Weighted clusters for the spin-1/2 Heisenberg model on a modulated simple cubic lattice, J = (−1, 0.6, 1, 1)

Spins 1/2 sit on an infinite simple cubic lattice with a periodic pattern of couplings. Its 3D cell has four sites (A1, A2, B, C), and B(0,1,0) is B shifted by (0,1,0) cells. Each cell's twelve bonds form four symmetry classes:
class 1, J₁ = −1: A1–B(0,1,0), A1–B(1,1,0), A2–B, A2–B(1,0,0) (making one-dimensional strands)
class 2, J₂ = 0.6: A1–C, A1–C(1,0,0), A2–C(0,0,1), A2–C(1,0,1) (making one-dimensional strands)
class 3, J₃ = 1: B–C, B–C(0,−1,1) (making chains)
class 4, J₄ = 1: A1–A2, A1–A2(0,1,−1) (making chains)
H = Σ J Sᵢ·Sⱼ counts each bond once, with ħ = 1. Bound the ground-state energy per site, e.

Bounds are rounded outwards (lower ones down, upper ones up). Unless stated otherwise, gaps and percentages come from the printed numbers.

Let c₁, c₂, c₃, c₄ be the means of ⟨S·S⟩ over each class. Then e = −c₁ + 0.6 c₂ + 0.5 c₃ + 0.5 c₄. Adding angular momenta shows −c₁ ≥ −1/4 on a bond, c₂ + 2c₄ ≥ −5/4 on a three-arm star (A1, A2, C, A2(0,1,−1)), c₂ + 2c₃ ≥ −5/4 on a three-arm star (C, A1, B, B(0,1,−1)) and 2c₂ + 2c₄ ≥ −3/2 on a four-arm star (A1, A2, C, C(1,0,0), A2(0,1,−1)). Multiplying by 1, 0.15, 0.25 and 0.1 and summing gives e ≥ −0.9000.

Any state bounds e from above. These repeat a unit along the given cell vectors, perhaps with commuting or disjoint gates on top, so that interval arithmetic can evaluate them on the infinite lattice.
optimized unit | repeated by | e ≤
eight unentangled spins | (1,0,0) (0,1,1) (0,1,−1) | −0.4760
eight spins with 24 commuting gates exp(−iθSᶻSᶻ), one a bond, in local axes | (1,0,0) (0,1,1) (0,1,−1) | −0.5425
two 12-site clusters | (2,1,−1) (1,−1,1) (0,1,1) | −0.5261
one 16-site cluster joined by four 4-site gates | (1,1,−1) (1,−1,1) (1,−1,−1) | −0.5453

For Anderson's cluster bound, spread one cell's total couplings, −4 for c₁, 2.4 for c₂, 2 for c₃ and 2 for c₄, over the matching terms in a cluster, to make an operator W. Averaged over its symmetry copies, ⟨W⟩ = 4e in the ground state, so e ≥ λ/4 for its lowest eigenvalue λ. The weights can be tuned, and other terms added with weights that cancel over equivalent places, since neither changes that average. These are six of 50 clusters tried with tuned weights, each the best trade-off of bound and simplicity in its size range, except V, picked as a weaker contrast:
I, a class-2 bond with four of its ten neighbours: A1, C, A2, A2(0,1,−1), B, B(0,1,−1)
II, a class-2 bond with six of its ten neighbours: A1, C, A2(0,0,−1), C(1,0,0), A2, A2(0,1,−1), B, B(0,1,−1)
III, a hexagon with five of its 20 neighbours: A1, A2, C(0,0,1), A2(−1,0,0), A1(−1,0,0), C, B, B(0,1,0), B(0,0,1), A1(0,−1,1), A1(−1,−1,1)
IV, a class-2 square with eight of its 16 neighbours: A1, C, A2(0,0,−1), C(1,0,0), A2, A1(0,−1,0), A1(0,0,−1), A2(0,1,−1), B, B(1,0,0), B(0,1,−1), B(1,1,−1)
V, a class-1 square with eight of its 16 neighbours: A1, B(0,1,0), A2(0,1,0), B(1,1,0), A2, A1(0,1,0), A1(0,0,1), A2(0,1,−1), C(0,1,0), C(0,0,1), C(1,1,0), C(1,0,1)
VI, a class-2 square with twelve of its 16 neighbours: A1, C, A2(0,0,−1), C(1,0,0), A2, A1(0,−1,0), A1(0,0,−1), A2(0,1,−1), B, B(1,0,0), B(0,1,−1), B(1,1,−1), A1(1,0,0), A1(−1,0,0), A2(1,0,−1), A2(−1,0,−1)

The table has certified lower bounds on e, with the number of free weights in brackets. The gap is from a row's best bound to the best trial state's energy, relative to that energy's magnitude, 0.5453.
cluster | sites | bonds by class | equal weights | tuned weights | added pair terms | added four-site terms | gap | seconds
I | 6 | 2+1+2+2 | −0.7392 | none free | none free | none free | 36% | <0.1
II | 8 | 2+4+2+2 | −0.7847 | −0.6602 (3) | −0.6561 (5) | −0.6516 (24) | 19% | 0.3
III | 11 | 6+4+3+4 | −0.6800 | −0.6385 (6) | −0.6311 (17) | not run | 16% | 0.4
IV | 12 | 8+4+4+4 | −0.6305 | none free | none free | none free | 16% | 0.1
V | 12 | 4+8+4+4 | −0.6764 | none free | none free | none free | 24% | 0.1
VI | 16 | 8+8+4+4 | −0.7052 | −0.6239 (1) | −0.6171 (3) | not run | 13% | 10
On VI, tuned weights close 51% of the gap from −0.7052 and added pair terms 4.3%. The 11 sites of III beat the 12 of V by 0.0453.

Number the sites of VI from 1 to 16. Each row's terms share its weight evenly.
for | terms | equal weight | mean in a ground state of that W | tuned weight
c₁ | 5–9, 5–10, 6–9, 6–10, 7–11, 7–12, 8–11, 8–12 | −4 | 0.191 | −4
c₂ | 1–2, 1–4, 2–3, 3–4 | 1.2 | 0.074 | 2.2
c₂ | 2–14, 2–16, 4–13, 4–15 | 1.2 | −0.364 | 0.2
c₃ | 2–9, 2–11, 4–10, 4–12 | 2 | −0.377 | 2
c₄ | 1–5, 1–8, 3–6, 3–7 | 2 | −0.477 | 2
Equal weights let c₂ be −0.364 on 2–14 but 0.074 on the equivalent 1–2. Tuning gives these two terms the weights 0.050 and 0.55, and both means become −0.193 in a mixture of the tuned W's lowest states. For total Sᶻ = 2, 3, 4, 5, 6, W's lowest levels are −2.4965, −2.4965, −2.4965, −2.4875, −2.2352, and no other sector goes below the least of them. With these rounded weights, interval Cholesky factorization proves W ≥ −2.4966, so e ≥ −0.6242. The table's −0.6239 comes from a separate certificate, with the weights tuned to seven decimals.

That optimum still tells apart operators that the lattice makes equivalent. Added terms equalize the sets (a) and (b) in turn.
set | added terms | mean just before its turn | weight
(a) | S·S on 1–9, 1–10, 1–11, 1–12, 3–9, 3–10, 3–11, 3–12 | −0.047 | −0.286
(a) | S·S on 9–14, 9–16, 10–13, 10–15, 11–14, 11–16, 12–13, 12–15 | 0.133 | 0.286
(b) | S·S on 1–3 | 0.140 | −0.045
(b) | S·S on 13–15, 14–16 | 0.250 | 0.045
The five earlier weights are now −4, 1.963, 0.437, 2, 2. With this rounding, W ≥ −2.4684, so e ≥ −0.6171, a gain of 0.0071. With unrounded weights, the two steps bring 83% and 17% of the gain.

So −0.6171 ≤ e ≤ −0.5453, which is 0.0693 to 0.1411 below the unentangled state's −0.4760. Diagonalizing 16 sites with periods (1,1,−1) (1,−1,1) (0,1,1) gives an uncertified −0.5896.
uncertified mean | optimum of cluster VI | best trial state | difference × coefficient in e
c₁ | 0.1719 | 0.1791 | −0.0072
c₂ | −0.1303 | −0.1719 | −0.0250
c₃ | −0.3520 | −0.2630 | 0.0445
c₄ | −0.3820 | −0.2633 | 0.0594
The last column adds up to 0.0717, which differs from cluster VI's gap of 0.0718 owing to rounding.

Reusing cluster IV, without added terms, at other values of J₄ gives these bounds, beside its uncertified means:
J₄ | e ≥ | c₁ | c₂ | c₃ | c₄
0.25 | −0.6182 | 0.24 | −0.42 | −0.30 | 0.18
0.5 | −0.5976 | 0.24 | −0.44 | −0.26 | 0.14
0.75 | −0.5994 | 0.21 | −0.27 | −0.29 | −0.23
1.25 | −0.6712 | 0.13 | 0.01 | −0.49 | −0.49
1.5 | −0.7328 | 0.13 | 0.02 | −0.49 | −0.49
2 | −0.8565 | 0.13 | 0.02 | −0.49 | −0.50
Used as a trial state at another J₄, the original ground state has energy e + (0.5 c₄)(J₄ − 1), which can't be below that row's bound. Since e ≤ −0.5453, J₄ = 2 gives c₄ ≥ (−0.8565 + 0.5453)/0.5 ≥ −0.623 and J₄ = 0.25 gives c₄ ≤ (−0.6182 + 0.5453)/(−0.375) ≤ 0.195.